Rydberg blockade on a 28-site patch of the honeycomb lattice, at detuning Δ = 6

28 atoms sit on a triangular grid of spacing 1 (dots are empty):
   .   1   .   2   .
 .   .   3   4   .   .
   .   5   .   6   .
 .   .   7   8   .   .
   9  10   .  11  12
13   .  14  15   .  16
  17  18   .  19  20
 .   .  21  22   .   .
   .  23   .  24   .
 .   .  25  26   .   .
   .  27   .  28   .
A radius of 1.9 blockades 85 pairs. No such pair may be doubly excited. In units of half the Rabi frequency, H = −Σ σˣᵢ − Δk on the allowed configurations, where k counts excited atoms and Δ = 6. Bound the lowest energy E₀.

Bounds, including those on Hψ/ψ, ⟨k⟩ and the cliques' levels, are rounded outwards (lower ones down, upper ones up). Widths come from the printed bounds.

Keeping the blockade only inside the cliques {1,3,4,5}, {2}, {6,7,8,11}, {9,13,17}, {10,14,15,18}, {12,16,20}, {19,21,22,24}, {23,25,26,27}, {28} enlarges the space, which can only lower the energy. Each clique is then a superatom whose drive grows as √size, with lowest level −(6 + √(36 + 4×4))/2 > −6.606, −(6 + √(36 + 4×3))/2 > −6.465 and −(6 + √(36 + 4×1))/2 > −6.163, so E₀ ≥ −5×6.606 − 2×6.465 − 2×6.163 = −58.286.

Off-diagonal elements are ≤ 0, so E₀ ≥ min Hψ/ψ for any ψ > 0 (Barta). The N(k) configurations with k excitations leave at most F(k) atoms free to be excited. Take ψ = 2ᵏ. Then Hψ/ψ (last column) is lowest for an excited set that leaves the most free:
k | N | such a set | its free atoms | F | −k/2 − 6k − 2F ≥
0 | 1 | {} | {1…28} | 28 | −56
1 | 28 | {1} | {2,6…28} | 24 | −54.5
2 | 293 | {1,2} | {7…28} | 22 | −57
3 | 1468 | {1,2,27} | {7…22,24,28} | 18 | −55.5
4 | 3758 | {1,2,27,28} | {7…22} | 16 | −58
5 | 4888 | {1,2,13,27,28} | {7,8,11,12,14,15,16,19,20,21,22} | 11 | −54.5
6 | 3130 | {1,2,7,13,15,16} | {21,23…28} | 7 | −53
7 | 912 | {1,2,7,13,21,27,28} | {12,15,16,20} | 4 | −53.5
8 | 98 | {1,2,7,13,15,16,21,27} | {28} | 1 | −54
9 | 2 | {1,2,7,13,15,16,21,27,28} | {} | 0 | −58.5
So this ψ gives E₀ ≥ −58.50. From above, ψ = 31ᵏ weights the rows by N×961ᵏ, mostly k = 8 (4.8%) and k = 9 (95.1%). The unrounded weights give ⟨k⟩ ≥ 8.9505, so E₀ ≤ −(6 + 2/31)⟨k⟩ ≤ −54.28.

Now let ψ be any function of k. Barta gives E₀ ≥ −55.84 if every ratio r(k) = ψ(k+1)/ψ(k) has F(k)r(k) ≤ 55.84 − 6k − k/r(k−1). Rounding each down:
  r(0) = 55.84/28 → 1.994
  r(1) = (55.84 − 6 − 1/1.994)/24 → 2.055
  r(2) = (55.84 − 12 − 2/2.055)/22 → 1.948
  r(3) = (55.84 − 18 − 3/1.948)/18 → 2.016
  r(4) = (55.84 − 24 − 4/2.016)/16 → 1.865
  r(5) = (55.84 − 30 − 5/1.865)/11 → 2.105
  r(6) = (55.84 − 36 − 6/2.105)/7 → 2.427
  r(7) = (55.84 − 42 − 7/2.427)/4 → 2.738
  r(8) = (55.84 − 48 − 8/2.738)/1 → 4.918
and finally 55.84 − 54 − 9/4.918 ≈ 0.010 ≥ 0. This is a tridiagonal eigenproblem with squared off-diagonals (k+1)F(k) = 28, 48, 66, 72, 80, 66, 49, 32, 9. Rayleigh's upper bound replaces F(k) by its mean (k+1)N(k+1)/N(k), giving 28, 2²×293/28 ≈ 41.9, 3²×1468/293 ≈ 45.1, 4²×3758/1468 ≈ 41.0, 5²×4888/3758 ≈ 32.5, 6²×3130/4888 ≈ 23.1, 7²×912/3130 ≈ 14.3, 8²×98/912 ≈ 6.88, 9²×2/98 ≈ 1.65.

Or each excited atom brings its own factor:
atoms | neighbours | factor | true occupation ≈
1, 2, 27, 28 | 1: {3,4,5} | 5.17 | 0.97
13, 16 | 13: {9,10,17,18} | 4.13 | 0.97
9, 12, 17, 20 | 9: {7,10,13,14,17} | 0.71 | <0.0001
3, 4, 25, 26 | 3: {1,2,4,5,6,7} | 0.16 | <0.0001
5, 6, 23, 24 | 5: {1,3,4,7,8,10} | 0.87 | <0.0001
7, 8, 21, 22 | 7: {3,5,6,8,9,10,11,14} | 2.92 | 0.49
10, 11, 18, 19 | 10: {5,7,8,9,13,14,15,18} | 0.71 | <0.0001
14, 15 | 14: {7,9,10,11,15,17,18,19,21} | 2.92 | 0.49
Of the 14,578 configurations, none is worse than the first of these three:
  {1,2,10,11,17,20,23,24} excited, none free: −48 − 2/5.17 − 4/0.71 − 2/0.87 ≥ −56.320
  {1,2,7,13,15,16,21,27,28} excited, none free: −54 − 4/5.17 − 3/2.92 − 2/4.13 ≥ −56.286
  none excited, all free: −4×5.17 − 4×0.16 − 4×0.87 − 6×2.92 − 8×0.71 − 2×4.13 ≥ −56.260
So E₀ ≥ −56.320, against −58.50 with one factor.

Barta's and Rayleigh's bounds, each optimized separately, with parameters counted after symmetry and widths relative to the 1.4623 that driving provably gains below −54:
  ψ(k), from the two tridiagonal eigenvalues (9 parameters): [−55.8330, −54.2904], 105%
  a factor per excited atom (8 parameters, 0.1 s): [−56.2850, −55.3858], 61%
  × a function of k (16 parameters, 0.2 s): [−55.6352, −55.3859], 17%
  × a factor per free atom (23 parameters, 0.7 s): [−55.4719, −55.4586], 0.91%
  × pair factors at distance 2 in the blockade graph (54 parameters, 3 s): [−55.4656, −55.4587], 0.47%
  eigenvector (all 14,578 configurations): [−55.4624, −55.4623]

Eigenvectors also give E₀ ≥ −53.2728 at Δ = 5.75 and −57.6565 at 6.25. By concavity in Δ, the ground state's ⟨k⟩ lies between 4(55.4623 − 53.2728) = 8.758 and 4(57.6565 − 55.4623) = 8.7768. So a measurement finds one of the 2 maximum independent sets with probability ≥ ⟨k⟩ − 8 ≥ 0.758 (numerically 0.79).